Temple's inequality for the spin-1/2 XXZ model on a graph of seven sites and seven bonds

The bonds ⟨ij⟩ are 1–2, 2–3, 2–4, 2–5, 2–6, 2–7, 6–7. H = Σ J [Δ SᵢᶻSⱼᶻ − SᵢˣSⱼˣ − SᵢʸSⱼʸ], in the sector whose total Sᶻ is N below its maximum. Enclose the lowest eigenvalue E₀ for
  (a) N = 2; J = 8 on 2–6, 2–7, 6–7 and 4 elsewhere; Δ = 0
  (b) N = 2; J = 4; Δ = 3
  (c) N = 2; J = 4; Δ = 1

Bounds on energies and overlaps are rounded outwards (lower ones down, upper ones up). Percentages come from the rounded numbers as printed.

(a) No off-diagonal element is positive, so by Perron–Frobenius some ground state is nonnegative and has every symmetry. Up to the site permutations (1 3 4 5), (1 3) and (6 7), the amplitudes (with their weights) are ψ₁ on ↓↓↑↑↑↑↑ (4), ψ₂ on ↓↑↓↑↑↑↑ (6), ψ₃ on ↓↑↑↑↑↓↑ (8), ψ₄ on ↑↓↑↑↑↓↑ (2), ψ₅ on ↑↑↑↑↑↓↓ (1). The weight w counts the configurations that share an amplitude. H is symmetric for the squared norm Σ wψ², and ⟨H⟩ = Σ wψ(Hψ)/Σ wψ². On the amplitudes, H acts as
  (Hψ)₁ = −6ψ₂ − 8ψ₃
  (Hψ)₂ = −4ψ₁
  (Hψ)₃ = −4ψ₁ − 4ψ₃ − 2ψ₄
  (Hψ)₄ = −8ψ₃ − 4ψ₄ − 4ψ₅
  (Hψ)₅ = −8ψ₄

Delete row and column 3. What is left maps (1, 1, 1, 1) to (−6, −4, −8, −8), so none of its levels is below the smallest entry-by-entry ratio of the second vector to the first (Barta). By interlacing, the second level of these equations is at least β = −8. Then ⟨(H − E₀)(H − β)⟩ ≥ 0 gives E₀ ≥ ⟨H⟩ − σ²/(β − ⟨H⟩), for a state of variance σ² with ⟨H⟩ < β (Temple), while E₀ ≤ ⟨H⟩.

ψ = (2, 1, 2, 4, 3) has Hψ = (−22, −8, −24, −44, −32), and
  ⟨ψ|ψ⟩ = 16 + 6 + 32 + 32 + 9 = 95
  ⟨ψ|Hψ⟩ = −176 − 48 − 384 − 352 − 96 = −1056
  ⟨Hψ|Hψ⟩ = 1936 + 384 + 4608 + 3872 + 1024 = 11824
So ⟨H⟩ = −1056/95 ≤ −11.1157 and σ² = 11824/95 − (1056/95)² ≈ 0.9024. In terms of the three sums, Temple's bound is (β⟨ψ|Hψ⟩ − ⟨Hψ|Hψ⟩)/(β⟨ψ|ψ⟩ − ⟨ψ|Hψ⟩), so E₀ ≥ [−8·(−1056) − 11824]/[−8·95 + 1056] = −422/37 ≥ −11.4055.

ψ = (6, 2, 7, 13, 9) has Hψ = (−68, −24, −78, −144, −104), and
  ⟨ψ|ψ⟩ = 144 + 24 + 392 + 338 + 81 = 979
  ⟨ψ|Hψ⟩ = −1632 − 288 − 4368 − 3744 − 936 = −10968
  ⟨Hψ|Hψ⟩ = 18496 + 3456 + 48672 + 41472 + 10816 = 122912
So ⟨H⟩ = −10968/979 ≤ −11.2032 and σ² = 122912/979 − (10968/979)² ≈ 0.0353. Then E₀ ≥ [−8·(−10968) − 122912]/[−8·979 + 10968] = −157/14 ≥ −11.2143. This state's squared overlap with the ground state is at least (β − ⟨H⟩)/(β − E₀) (Eckart), and so by the lower bound at least 0.996.

Hence −11.2143 ≤ E₀ ≤ −11.2032, a gap of 0.099% of the trial energy's depth below the best unsymmetrized configuration (at 0). Numerically (uncertified) E₀ ≈ −11.2069, so the lower bound has 67% of the slack.

(b) Now
  (Hψ)₁ = −9ψ₁ − 6ψ₂ − 4ψ₃
  (Hψ)₂ = −4ψ₁ + 9ψ₂
  (Hψ)₃ = −2ψ₁ + ψ₃ − 2ψ₄
  (Hψ)₄ = −8ψ₃ − 17ψ₄ − 2ψ₅
  (Hψ)₅ = −4ψ₄ + 9ψ₅

Delete row and column 4. What is left maps (5, 1, 1, 1) to (−55, −11, −9, 9), so β = −11.

ψ = (0, 0, 0, 4, 1) has Hψ = (0, 0, −8, −70, −7), and
  ⟨ψ|ψ⟩ = 32 + 1 = 33
  ⟨ψ|Hψ⟩ = −560 − 7 = −567
  ⟨Hψ|Hψ⟩ = 512 + 9800 + 49 = 10361
So ⟨H⟩ = −567/33 = −189/11 ≤ −17.1818 and σ² = 10361/33 − (567/33)² ≈ 18.7548. Then E₀ ≥ [−11·(−567) − 10361]/[−11·33 + 567] = −1031/51 ≥ −20.2157.

ψ = (1, 0, 2, 16, 2) has Hψ = (−17, −4, −32, −292, −46), and
  ⟨ψ|ψ⟩ = 4 + 32 + 512 + 4 = 552
  ⟨ψ|Hψ⟩ = −68 − 512 − 9344 − 92 = −10016
  ⟨Hψ|Hψ⟩ = 1156 + 96 + 8192 + 170528 + 2116 = 182088
So ⟨H⟩ = −10016/552 = −1252/69 ≤ −18.1449 and σ² = 182088/552 − (10016/552)² ≈ 0.6312. Then E₀ ≥ [−11·(−10016) − 182088]/[−11·552 + 10016] = −8989/493 ≥ −18.2333. This state's squared overlap with the ground state is at least 0.987.

Hence −18.2333 ≤ E₀ ≤ −18.1449, a gap of 2.8% of the trial energy's depth below the best unsymmetrized configuration (at −15). Numerically E₀ ≈ −18.1731, so the lower bound has 68% of the slack.

(c) Now
  (Hψ)₁ = −3ψ₁ − 6ψ₂ − 4ψ₃
  (Hψ)₂ = −4ψ₁ + 3ψ₂
  (Hψ)₃ = −2ψ₁ − ψ₃ − 2ψ₄
  (Hψ)₄ = −8ψ₃ − 7ψ₄ − 2ψ₅
  (Hψ)₅ = −4ψ₄ + 3ψ₅

Delete row and column 4. What is left maps (5, 2, 2, 1) to (−35, −14, −12, 3), so β = −7.

ψ = (1, 0, 1, 4, 1) has Hψ = (−7, −4, −11, −38, −13), and
  ⟨ψ|ψ⟩ = 4 + 8 + 32 + 1 = 45
  ⟨ψ|Hψ⟩ = −28 − 88 − 304 − 13 = −433
  ⟨Hψ|Hψ⟩ = 196 + 96 + 968 + 2888 + 169 = 4317
So ⟨H⟩ = −433/45 ≤ −9.6222 and σ² = 4317/45 − (433/45)² ≈ 3.3462. Then E₀ ≥ [−7·(−433) − 4317]/[−7·45 + 433] = −643/59 ≥ −10.8984.

ψ = (3, 1, 4, 15, 5) has Hψ = (−31, −9, −40, −147, −45), and
  ⟨ψ|ψ⟩ = 36 + 6 + 128 + 450 + 25 = 645
  ⟨ψ|Hψ⟩ = −372 − 54 − 1280 − 4410 − 225 = −6341
  ⟨Hψ|Hψ⟩ = 3844 + 486 + 12800 + 43218 + 2025 = 62373
So ⟨H⟩ = −6341/645 ≤ −9.8310 and σ² = 62373/645 − (6341/645)² ≈ 0.0536. Then E₀ ≥ [−7·(−6341) − 62373]/[−7·645 + 6341] = −8993/913 ≥ −9.8500. This state's squared overlap with the ground state is at least 0.993.

Hence −9.8500 ≤ E₀ ≤ −9.8310, a gap of 0.39% of the trial energy's depth below the best unsymmetrized configuration (at −5). Numerically E₀ ≈ −9.8372, so the lower bound has 67% of the slack.